A renormalized lower bound for the three-spin Ising chain in a transverse field

Each site n ∈ ℤ has a spin ½, with Pauli matrices Xₙ, Yₙ, Zₙ, and

H = Σₙ [−XₙXₙ₊₁Xₙ₊₂ − 0.75 Zₙ].

Bound the ground-state energy per site, e, by consistent marginals that a matrix-product tensor compresses.

Bounds are rounded outwards (lower ones down, upper ones up). Gaps come from the printed numbers.

Take the matrix-product state with A(↑) = [[15, −2], [−2, 6]] and A(↓) = [[11, 3], [3, 1]]. On the entries 11, 12, 22 of a symmetric M, its transfer map M → ΣAMAᵀ is [[346, 6, 13], [3, 114, −9], [13, −18, 37]], with leading eigenvalue 346.61. Contracting with the fixed point [[0.960, 0.011], [0.011, 0.040]] (shown rounded) on both sides gives ⟨XₙXₙ₊₁Xₙ₊₂⟩ = 0.8830 and ⟨Zₙ⟩ = 0.2902, so e ≤ −1.1006. Bond dimension χ = 16 gives e ≤ −1.10098. The best product state found has −1.09534, which puts the correlation energy at about 0.00564. Gaps to −1.10098, in brackets below, are fractions of that.

Minimizing the energy over density matrices of a window whose left and right marginals agree gives e ≥ −1.25001 on 3 sites (26×), −1.134 on 4 (585%), −1.120 on 5 (337%), −1.120 on 6 (337%) and −1.1065 on 7 (98%), the last in 3 s.

Beyond six sites, keep only ω = (1⊗W⊗1)ρ(1⊗W⊗1)ᵀ, of side 4χ², where W sends the inner spins to the product of their matrices: ↑↑ → [[229, −42], [−42, 40]], ↑↓ → [[159, 43], [−4, 0]], ↓↑ → [[159, −4], [43, 0]], ↓↓ → [[130, 36], [36, 10]], and so on. If R and L multiply in one more spin's matrix on the right and on the left, the next length's ω′ ⪰ 0 has tr_right ω′ = (1⊗R)ω(1⊗R)ᵀ and tr_left ω′ = (L⊗1)ω(L⊗1)ᵀ. The true state meets all these conditions whatever the tensor, so each entry below is a lower bound on e. A column ends when it stalls, closes the gap or grows costly.

sites | side of ρ | the tensor above | a χ = 3 tensor with energy −1.10089 | a χ = 4 tensor with energy −1.10097
8 | 256 | −1.114 (231%), 0.4 s | −1.1048 (68%), 1 s | −1.1048 (68%), 4 s
12 | 4096 | −1.113 (213%), 0.6 s | −1.1028 (32%), 2 s | −1.10189 (16%), 17 s
16 | 65536 | −1.113 (213%), 0.8 s | −1.1025 (27%), 4 s | −1.10113 (2.7%), 28 s
24 | 2²⁴ | not run | −1.1025 (27%), 7 s | −1.10109 (2.0%), 64 s

Compression leaves a gap of 0.00011 at best in this table, 50 times smaller than the 0.00552 of seven full sites. A random χ = 2 tensor gives −1.1093 (148%) on 12 sites, which beats the tensor above there. Altogether −1.10109 ≤ e ≤ −1.10098. The lower bound comes from the table's entry for 24 sites and χ = 4, and the upper from the state with χ = 16, by separate certificates that are not printed.

uncertified mean | optimum on 24 sites, χ = 4 | a trial state of large χ
XₙXₙ₊₁Xₙ₊₂ | 0.8795 | 0.8807
Zₙ | 0.2955 | 0.2937